Replacing the long-range repulsion in the trivinylmethyl radical by a short-range lower bound

The molecule is C₇H₉, with the SMILES [CH2]C=C(C=C)C=C. Its seven carbons, numbered in that order, have one π orbital each, and the six bonds are 1–2–3–4–5, 6–7 and 3–6. The Hamiltonian is H = −t Σ hᵢⱼ + U Σ nᵢ↑nᵢ↓ + Σ Vᵢⱼ(nᵢ − 1)(nⱼ − 1), where hᵢⱼ = Σσ (c†ᵢσ cⱼσ + h.c.) hops along a bond. Here t = 2.4 eV and U = 11.26 eV. The geometry is idealized as flat, with bonds of 1.4 Å and 120° angles; 1–2–3–4, 6–3–4–5 and 2–3–6–7 are trans. The last sum has each pair of atoms once. At r Å apart, Vᵢⱼ is Ohno's form U/√(1 + (Ur/14.4)²) rounded to 0.01 eV, which at the shortest distances gives 7.59 eV at 1.40 Å, 5.25 eV at 2.425 Å and 4.68 eV at 2.80 Å.

E₀ is the lowest energy of this finite Pariser–Parr–Pople model with seven π electrons. How much of the repulsion can a short-range model keep, while staying below it as an operator?

Bounds are rounded outwards (lower ones down, upper ones up, after a tiny safety margin that can shift even round values), and the uniform repulsion W is rounded down. Errors come from the printed numbers.

Up to one-body terms the repulsion is ½Σᵢⱼ Vᵢⱼnᵢnⱼ, with Vᵢᵢ = U. Its rows for inequivalent atoms are:
atom 1: 11.26, 7.59, 5.25, 3.67, 3.28, 4.68, 3.28
atom 2: 7.59, 11.26, 7.59, 5.25, 4.68, 5.25, 3.67
atom 3: 5.25, 7.59, 11.26, 7.59, 5.25, 7.59, 5.25

Put xᵢ = nᵢ − 1, so that Σxᵢ = 0; all eigenvalues below are on such neutral vectors. If V − W is positive semidefinite on them, dropping ½x·(V − W)x can only lower the energy. This is Onsager's argument, and it leaves the repulsion W and a one-body potential. The simpler model's ground state, tried in the full H, also gives an upper bound. A uniform on-site W can be as large as V's least eigenvalue, 1.891 eV, whose charge pattern is (0.17, −0.40, 0.66, −0.40, 0.17, −0.40, 0.17). With W = 1.89 eV, the dropped term's mean in H's numerical ground state is spread over V's eigenvectors as follows.

eigenvalue v | ⟨x²⟩ along it | ½(v − 1.89)⟨x²⟩
1.891 | 0.6439 | 0.0003
3.335 (2 modes together) | 1.1363 | 0.821
5.709 | 0.3595 | 0.686
10.655 (2 modes together) | 0.1869 | 0.819

A small semidefinite program then chooses, for each of two ranges, a W that is positive semidefinite on neutral vectors and makes that mean nearly least, and V − W ⪰ 0 is checked exactly after rounding. The table has one entry of each symmetry class where some W isn't 0.

atom or pair | V | W on-site | W up to one bond
1 | 11.26 | 5.53 | 6.36
2 | 11.26 | 0.90 | 4.61
3 | 11.26 | 1.84 | 4.23
1–2 | 7.59 | 0 | 2.20
2–3 | 7.59 | 0 | 1.22

Each interacting model's energy is certified by Cholesky factorization in every spin sector, in about 0.4 s. The best determinant found gives −12.580 eV, which is 0.888 eV above the last row's upper bound. Errors are measured from that bound, as shares of this correlation energy.

W | largest eigenvalue of V − W | dropped term's mean in H's state | Σ⟨nᵢ↑nᵢ↓⟩ in the simpler model | E₀ ≥ | E₀ ≤ | lower bound's error
none (Hartree) | 10.66 | 4.525 | 1.69 | −19.201 | −12.098 | 646%
uniform on-site | 8.77 | 2.326 | 1.45 | −16.237 | −12.904 | 312%
on-site | 7.55 | 1.317 | 1.28 | −15.036 | −13.153 | 177%
up to one bond | 3.01 | 0.542 | 1.22 | −14.040 | −13.436 | 64%
all of V | 0.00 | 0.000 | 1.16 | −13.469 | −13.468 | –

Cutting V off in the fluctuations x, while keeping the one-body potential, isn't safe. Taking U alone or U and the bonds' Vᵢⱼ as W leaves least eigenvalues of −9.37 and −8.64 eV in V − W, and gives energies of about −7.641 and −14.165 eV, the first of which is above E₀.